Which solvable potential comes closest to a sum of two powers?

In the continuum in three dimensions, H = −∇² + V(r) (ħ = 1, mass ½), with V(r) = r² − 4/√r. With n radial nodes, bound the levels (n = 0, ℓ = 0), (n = 1, ℓ = 0), (n = 0, ℓ = 2) and (n = 1, ℓ = 1) by pointwise comparison with solvable potentials. Errors, in brackets, are relative to the kinetic energy.

Bounds are rounded outwards (lower ones down, upper ones up). Errors and the gap come from the printed numbers.

Let U be V plus the centrifugal term. If U − W ≥ c everywhere, min–max puts each level above c plus W's level, and U − W ≤ c puts it below. Each c is proved in interval arithmetic, for rounded parameters. Only some of the forms tried are listed. On each side the last is the best, leaving aside any that barely improves on a simpler one. Errors are measured from the middle of the node count's interval.

For n = 0, ℓ = 0, U = r² − 4/√r, and a validated node count gives −1.324 < E < −1.323, with a kinetic energy near 2.19.
- The pseudoharmonic form, W = s(s − 1)/r² + b²r², has the level b(4n + 2s + 1). With s = 0.64 and b = 1: W = −0.2304/r² + r² and U − W ≥ −4.894, tightest at r ≈ 0.38. Adding 1·2.28 ≈ 2.280 gives E ≥ −2.62 (59%).
- The Coulomb form, W = s(s − 1)/r² − b/r, has the level −b²/(2n + 2s)². With s = 1 and b = 2.64: W = −2.64/r and U − W ≥ −0.538, tightest at r ≈ 0.77. Adding −(2.64/2)² ≈ −1.7424 gives E ≥ −2.29 (44%).
- The Pöschl–Teller form, W = α²s(s − 1)/sinh²(αr) − α²b(b + 1) sech²(αr), has the level −α²(b − s − 2n)² if b > s + 2n. With α = 0.78, s = 0.84 and b = 3.03: W = −0.08176896/sinh²(0.78r) − 7.42911156 sech²(0.78r) and U − W ≥ 1.288, tightest at r ≈ 0.29 and 1.3. Adding −(0.78·2.19)² ≈ −2.918 gives E ≥ −1.63 (14%).
- From below, the search found no gain from moving s away from 1 in the Coulomb form.
- Oscillator, with s = 1 and b = 1.38: W = 1.9044r² and U − W ≤ −4.9, tightest at r ≈ 1.0. Adding 1.38·3 ≈ 4.140 gives E ≤ −0.76 (26%).
- The trigonometric Rosen–Morse form, W = s(s − 1)α²/sin²(αr) − bα cot(αr), has the level −b²/(2n + 2s)² + α²(n + s)² inside a wall at π/α. With α = 1.3, s = 1.17 and b = 2.21: W = 0.336141/sin²(1.3r) − 2.873 cot(1.3r) and U − W ≤ −2.502, tightest at r ≈ 0.37 and 1.3. Adding 1.521² − (2.21/2.34)² ≈ 1.421 gives E ≤ −1.08 (11%).
- From above, the search found no gain from moving s away from 1 in the oscillator form.
The gap is 25%. This is how far the two best curves lie from U:
r | 0.23 | 0.49 | 0.88 | 1.4 | 1.9
probability inside r | 2% | 15% | 50% | 86% | 98%
Pöschl–Teller, below | 0.133 | 0.213 | 0.164 | 0.041 | 0.826
trigonometric Rosen–Morse, above | 0.339 | 0.039 | 0.087 | 0.008 | 1.273

For n = 1, ℓ = 0, U = r² − 4/√r, and a validated node count gives 3.358 < E < 3.359, with a kinetic energy near 3.99.
- Pseudoharmonic, with s = 0.64 and b = 1: W = −0.2304/r² + r² and U − W ≥ −4.894, tightest at r ≈ 0.38. Adding 1·6.28 ≈ 6.280 gives E ≥ 1.38 (50%).
- Pöschl–Teller, with α = 0.39, s = 0.82 and b = 9.91: W = −0.02244996/sinh²(0.39r) − 16.44476301 sech²(0.39r) and U − W ≥ 10.636, tightest at r ≈ 0.29 and 2.1. Adding −(0.39·7.09)² ≈ −7.646 gives E ≥ 2.99 (9.2%).
- Oscillator, with s = 1 and b = 1.11: W = 1.2321r² and U − W ≤ −3.733, tightest at r ≈ 1.8. Adding 1.11·7 ≈ 7.770 gives E ≤ 4.04 (17%).
- Trigonometric Rosen–Morse, with α = 0.95, s = 1.36 and b = 3.74: W = 0.441864/sin²(0.95r) − 3.553 cot(0.95r) and U − W ≤ −0.472, tightest at r ≈ 0.38 and 2.2. Adding 2.242² − (3.74/4.72)² ≈ 4.399 gives E ≤ 3.93 (14%).

For n = 0, ℓ = 2, U = r² − 4/√r + 6/r², and a validated node count gives 3.8837 < E < 3.8838, with a kinetic energy near 3.92.
- Pseudoharmonic, with s = 2.62 and b = 1: W = 4.2444/r² + r² and U − W ≥ −2.487, tightest at r ≈ 1.5. Adding 1·6.24 ≈ 6.240 gives E ≥ 3.75 (3.4%).
- Pöschl–Teller, with α = 0.15, s = 2.83 and b = 49.7: W = 0.11652525/sinh²(0.15r) − 56.695275 sech²(0.15r) and U − W ≥ 53.2926, tightest at r ≈ 1.1 and 2.2. Adding −(0.15·46.87)² ≈ −49.4279 gives E ≥ 3.864 (0.50%).
- Oscillator, with s = 3 and b = 1.11: W = 6/r² + 1.2321r² and U − W ≤ −3.733, tightest at r ≈ 1.8. Adding 1.11·7 ≈ 7.770 gives E ≤ 4.04 (4.0%).
- Trigonometric Rosen–Morse, with α = 0.69, s = 3.65 and b = 8.87: W = 4.60507725/sin²(0.69r) − 6.1203 cot(0.69r) and U − W ≤ −0.9115, tightest at r ≈ 1.2 and 2.2. Adding 2.5185² − (8.87/7.3)² ≈ 4.8665 gives E ≤ 3.955 (1.8%).

For n = 1, ℓ = 1, U = r² − 4/√r + 2/r², and a validated node count gives 5.8038 < E < 5.8039, with a kinetic energy near 4.93.
- Pseudoharmonic, with s = 1.59 and b = 1: W = 0.9381/r² + r² and U − W ≥ −2.941, tightest at r ≈ 1.0. Adding 1·8.18 ≈ 8.180 gives E ≥ 5.23 (12%).
- Pöschl–Teller, with α = 0.18, s = 1.81 and b = 36: W = 0.04750164/sinh²(0.18r) − 43.1568 sech²(0.18r) and U − W ≥ 39.2883, tightest at r ≈ 0.75 and 2.4. Adding −(0.18·32.19)² ≈ −33.5728 gives E ≥ 5.715 (1.8%).
- Oscillator, with s = 2 and b = 1.08: W = 2/r² + 1.1664r² and U − W ≤ −3.493, tightest at r ≈ 2.0. Adding 1.08·9 ≈ 9.720 gives E ≤ 6.23 (8.6%).
- Trigonometric Rosen–Morse, with α = 0.74, s = 2.58 and b = 7.23: W = 2.23223664/sin²(0.74r) − 5.3502 cot(0.74r) and U − W ≤ 0.092, tightest at r ≈ 0.75 and 2.5. Adding 2.6492² − (7.23/7.16)² ≈ 5.999 gives E ≤ 6.10 (6.0%).

By these comparisons, the step from (n = 1, ℓ = 0) up to (n = 0, ℓ = 2) is between −0.1 and 1.0, which leaves their order open.